BeB⁸⁺ at a bond length of 1.5: finding a lower bound with a short, complete proof

An electron moves around two fixed nuclei on the z axis: A, of charge 5, at z = −0.75, and B, of charge 4, at z = 0.75. The boron nucleus is A, not B. The electron's distances are a from A and b from B. E is the ground-state energy. In atomic units, without the constant Coulomb energy between A and B,
  H = −∇²/2 + V, with V = −5/a − 4/b.
A large variational calculation gives a computed E, which guides the searches but is not used in the proofs. The task is to prove a lower bound without a basis set, and to find an upper bound.

The configurations are |a − b| ≤ 1.5 ≤ a + b. Let c = (a² + b² − 2.25)/(2ab), the cosine of the angle between the directions to A and B. The lowest state is unique and has no nodes, so it is a function of a and b. With Δ = ∇²,
  |∇a|² = 1, |∇b|² = 1, ∇a·∇b = c, Δa = 2/a, Δb = 2/b.

The local energy of φ = exp(−S) is
  W = Hφ/φ = V + ΔS/2 − |∇S|²/2.
For any state ψ of this form, integration by parts gives ⟨ψ|H − W|ψ⟩ = ∫|∇ψ − ψ∇φ/φ|²/2 ≥ 0, so E ≥ inf W (Barta's inequality). Here S must be finite inside the region. It may have cusps, but no kink across a surface, which would add a delta function to W. To be checked by hand, the proof must be short, so allow at most 20 terms in the numerator of W minus a constant, as one fraction in a and b. Limits are for ε → 0⁺. Proved bounds are rounded outwards, the window comes from the printed bounds, and its percentage is rounded up.

A beam search adds simple terms to S one at a time, within that limit, with constants sized from the variational calculation. At each step it keeps up to three forms of S, judged by their gap to the computed E and the length of the numerator, and in all it tries about 30. The steps below retrace the winning form, and show in hindsight that all but the last fall short of the final bound. Each new term is compared with others that are picked afterwards, from those that do clearly worse, or from the best few of those that are too long for the search.

Start with S = αa + βb, for which
  W = (α − 5)/a + (β − 4)/b − α²/2 − β²/2 − αβc.
A search over simple configurations finds a few that bound inf W from above.
  At a = ε, b = 1.5 + ε (at A), εW tends to C₁ = α − 5, which must not be negative.
  At a = 1.4, b = 0.1 (between A and B, on the side of B), W is W₁ = −α²/2 + αβ − β²/2 + 5α/7 + 10β − 305/7.
  At a = 1.7, b = 0.2 (on the axis, on the side of B), W is W₂ = −α²/2 − αβ − β²/2 + 10α/17 + 5β − 390/17.
So inf W ≤ W₁/8 + 7W₂/8 + 11C₁/2 = −α²/2 − 3αβ/4 − β²/2 + 5811α/952 + 45β/8 − 50475/952, which is concave. Whatever the coefficients, that is at most −33.

Some candidates for a term γf, with all the coefficients optimized (computed):
  f | terms in the numerator | best γ | inf W
  ab/(a + b) | 20 | 4.8 | −17.5
  ln(0.05 + a²) | 18 | no gain (meaning under about 1% of what is left to gain)
  ln(2.5 − a + b) | 15 | 6.9 | −15.8
  ln(3 + (a − b)²) | 28 | −3.4 | −15.5
The winning form has f = ln(2.5 − a + b), for which Δf = −2/(a(2.5 − a + b)) + 2/(b(2.5 − a + b)) + 2(c − 1)/(2.5 − a + b)², so that S = αa + βb + γ ln(2.5 − a + b).
The optimum has α ≈ 6.73, β ≈ −1.53 and γ ≈ 6.87, and gives inf W ≈ −15.77. To leave room to round the coefficients, aim for E ≥ −15.8. No short proof of that is found, so settle for E ≥ −16.

Round the coefficients to fractions one at a time, optimizing the rest again. Repeat with larger denominators, and keep the shortest proof found. With S = 34a/5 − 23b/15 + 7 ln(2.5 − a + b),
  ∂S/∂a = 34/5 − 7/(2.5 − a + b) = 4(25 − 17a + 17b)/(5(5 − 2a + 2b))
  ∂S/∂b = 7/(2.5 − a + b) − 23/15 = (95 + 46a − 46b)/(15(5 − 2a + 2b))
  ΔS = 68/(5a) − 46/(15b) − 14/(a(2.5 − a + b)) + 14/(b(2.5 − a + b)) + 14(c − 1)/(2.5 − a + b)²
Multiply W + 16 by D = 450ab(5 − 2a + 2b)², which is positive, one part at a time:
  D(V + 16) = −45000a − 56250b + 36000a² + 189000ab − 45000b² − 7200a³ − 138600a²b + 154800ab² − 9000b³ + 28800a³b − 57600a²b² + 28800ab³
  DΔS/2 = −14175 + 14250a + 45000b + 7500a² − 62400ab + 54900b² − 2760a³ + 17760a²b − 27240ab² + 12240b³
  D|∇S|²/2 = 144ab(25 − 17a + 17b)² + 3(25 − 17a + 17b)(95 + 46a − 46b)(−9 + 4a² + 4b²) + ab(95 + 46a − 46b)²
    = −64125 + 12555a − 12555b + 49614a² + 56797ab + 49614b² − 5580a³ − 108080a²b + 108080ab² + 5580b³ − 9384a⁴ + 62500a³b − 106232a²b² + 62500ab³ − 9384b⁴
  N = D(W + 16) = 49950 − 43305a + 1305b − 6114a² + 69803ab − 39714b² − 4380a³ − 12760a²b + 19480ab² − 2340b³ + 9384a⁴ − 33700a³b + 48632a²b² − 33700ab³ + 9384b⁴
Put a = 3/2 − 3v/2 + w and b = 3v/2 + w, with 0 ≤ v ≤ 1 and w ≥ 0. Then
  N = 3960 − 107865v − 966w + 890415v² − 5796vw + 3836w² − 1466775v³ − 8694v²w + 23016vw² + 682425v⁴ + 34524v²w²
    Its terms come closest to cancelling near v = 1, w = 0.13, so try simple squares, including some that are small there, and choose among them by linear programming:
    = 3870(1 − 13v)²(1 − v)² + 2(1 − 6w)²(45 + 232v + 500v²) + v²(1 − v)(2455 + 1476v²w²) + 2(1 − v)²(57w + 13910v² + 738vw² + 738v²w² + 738v³w²) + 31v + 596w² + 3192v²w + 4836vw² + 575v⁴
In the final forms, every term is a product of squares and of factors that are nonnegative in the allowed ranges, so W ≥ −16 everywhere, and E ≥ −16.

For an upper bound, try ψ = P exp(−S), with S = α(a + b) and P a polynomial. With the parameters optimized (computed), a constant polynomial gives −10.316. Add up to three more terms, one at a time, for as long as each closes at least 5% of the gap to the computed E and leaves the working short.
For the first of them, 13 candidates are tried. The best, and a few of those that do clearly worse, would give:
  a²: −10.436
  a: −11.140
  b⁴: −14.295
  a⁴: −11.186
  (a − b)²: −12.923
Keep b⁴.
The other 12 are tried for the next term, and are listed in the same way:
  b³: −14.767
  a³: −14.351
  (a − b)⁴: −14.533
  (a + b)²: −14.359
  b: −14.504
Keep b³.
The other 11 are tried for the next term, and are listed in the same way:
  (a − b)³: −14.827
  (a − b)²: −14.799
  b²: −14.943
  a³: −14.806
Keep b².

Take S = 9(a + b)/2 and P = 1 − 19b⁴ + 34b³ − 18b². By the variational principle E ≤ ⟨WP² + |∇P|²/2⟩/⟨P²⟩, where ⟨X⟩ is the mean of X with weight exp(−2S). Here
  W = V + ΔS/2 − |∇S|²/2 = −1/(2a) + 1/(2b) − 81(1 + c)/4
  P² = 1 − 36b² + 68b³ + 286b⁴ − 1224b⁵ + 1840b⁶ − 1292b⁷ + 361b⁸
  |∇P|²/2 = 648b² − 3672b³ + 7938b⁴ − 7752b⁵ + 2888b⁶
Put a = 0.75(λ + μ) and b = 0.75(λ − μ). The volume element is proportional to λ² − μ², with μ from −1 to 1 and λ from 1 to ∞. Every integrand is then a polynomial times exp(−kλ), and the integrals Aₙ of λⁿ exp(−kλ) obey Aₙ = A₀ + nAₙ₋₁/k.
With the exact means, ⟨P²⟩ ≈ 40.9782 and ⟨WP² + |∇P|²/2⟩ ≈ −611.638, which proves E ≤ −14.925.

Together, −16 ≤ E ≤ −14.925, a window of 1.075. The continuum starts at 0, so the state is bound, and the window is at most 7.3% of its binding energy.